Sharing out the kinetic energy in H₉⁸⁺ as a heptagonal bipyramid

Nuclei 1–7 (charge 1) are at height z = 0, 2.3 from the z axis, at azimuths 0°, 360/7°, …, 2160/7°; nucleus 8 (charge 1) is at (0,0,1.6); nucleus 9 (charge 1) is at (0,0,−1.6). They are held fixed. An electron in ℝ³, at distances r₁, …, r₉ from them, has H = −½Δ − 1/r₁ − … − 1/r₉ in atomic units. How well do fragments of fewer than 9 nuclei bound its ground energy E from below?

Bounds are rounded outwards (lower ones down, upper ones up). Gaps, and the percentages of them closed, come from the printed bounds.

The point group D₇h makes the sites within {1–7} and {8,9} equivalent. The distances are
site | to 1–7 | to 8,9
1 | 1.996 (×2), 3.60 (×2), 4.48 (×2) | 2.80 (×2)
8 | 2.80 (×7) | 3.2

If H is an average of Hamiltonians with charges on fewer sites, E is at least the average of their ground energies, since H's ground state is a trial state for each of these fragments. If each fragment's weight is shared among its images under D₇h, it's enough to match the total charges 7 on {1–7} and 2 on {8,9}. Single atoms do best with charge 9 each and the weights 7/9 and 2/9, which gives E ≥ −40.5. For more sites, a search with linear programs picks weights, and charges in steps of 0.5. Beyond pairs it skips some sets of sites, favouring the most spread out. Pairs are certified in spheroidal coordinates, larger fragments by Birman–Schwinger.

With nearest-neighbour pairs:
−½Δ − 4.5/r₁ − 4.5/r₂ (sites 1.996 apart) ≥ −12.41, weight 5/9
−½Δ − 4.5/r₁ − 4.5/r₈ (sites 2.80 apart) ≥ −11.74, weight 4/9
The charges add up: (5/9)(9) + (4/9)(4.5) = 7 on {1–7}; (4/9)(4.5) = 2 on {8,9}. So E ≥ −(5/9)(12.41) − (4/9)(11.74) ≥ −12.12.

With all pairs:
−½Δ − 4.5/r₁ − 4.5/r₄ (sites 4.48 apart) ≥ −11.13, weight 7/9
−½Δ − 4.5/r₈ − 4.5/r₉ (sites 3.2 apart) ≥ −11.54, weight 2/9
The charges add up: (7/9)(9) = 7 on {1–7}; (2/9)(9) = 2 on {8,9}. So E ≥ −(7/9)(11.13) − (2/9)(11.54) ≥ −11.23.

With triples:
−½Δ − 3/r₁ − 3/r₃ − 3/r₅ (sites 3.60, 4.48, 3.60 apart) ≥ −6.27, weight 2/3
−½Δ − 3/r₁ − 3/r₈ − 3/r₉ (sites 2.80, 2.80, 3.2 apart) ≥ −6.72, weight 1/3
The charges add up: (2/3)(9) + (1/3)(3) = 7 on {1–7}; (1/3)(6) = 2 on {8,9}. So E ≥ −(2/3)(6.27) − (1/3)(6.72) ≥ −6.42.

With quadruples:
−½Δ − 2/r₁ − 2/r₂ − 2/r₄ − 2/r₅ (sites 1.996, 4.48, 4.48, 3.60, 4.48, 1.996 apart) ≥ −4.20, weight 1/8
−½Δ − 2/r₁ − 2/r₃ − 2/r₅ − 2/r₈ (sites 3.60, 4.48, 2.80, 3.60, 2.80, 2.80 apart) ≥ −4.23, weight 3/8
−½Δ − 2.5/r₁ − 2.5/r₃ − 2.5/r₅ − 2.5/r₈ ≥ −5.92, weight 1/2
The charges add up: (1/8)(8) + (3/8)(6) + (1/2)(7.5) = 7 on {1–7}; (3/8)(2) + (1/2)(2.5) = 2 on {8,9}. So E ≥ −(1/8)(4.20) − (3/8)(4.23) − (1/2)(5.92) ≥ −5.08.

All 9 nuclei together, with 20 Sturmian shells each, give −3.7886 ≤ E ≤ −3.7871 in 2.8 s. Gaps are measured from −3.7871.
fragments | site sets tried | lower | gap/(−E) | previous gap closed | added time
atoms | 2 | −40.5 | 969% | – | –
nearest-neighbour pairs | 2 | −12.12 | 220% | 77% | 0.1 s
all pairs | 5 | −11.23 | 197% | 11% | 0.2 s
triples | 5 | −6.42 | 70% | 65% | 7.4 s
quadruples | 7 | −5.08 | 34% | 51% | 22 s

By weight, the chosen pairs are 4.20 apart, against 3.14 over all 36 pairs. Searching again without one pair and its equivalents takes −11.23 to −11.42 for {1,4} and −11.41 for {8,9}. The pair bound lets each fragment choose its own state, with these uncertified moments:
state | ⟨−½Δ⟩ | ⟨1/r⟩ at 1–7 | ⟨1/r⟩ at 8,9
{1,4}, charges 4.5, 4.5 | 10.1 | 2.36 | –
{8,9}, charges 4.5, 4.5 | 10.1 | – | 2.41
all 9 | 0.45 | 0.447 | 0.553
On average they pay 10.1 of kinetic energy for 21.3 of attraction, where the real state pays 0.45 for 4.2.

The nuclei repel by at least 12.32, so the −12.12 from nearest-neighbour pairs, unlike the atoms' bound, puts this geometry above −0.5, the energy of hydrogen and 8 distant bare nuclei.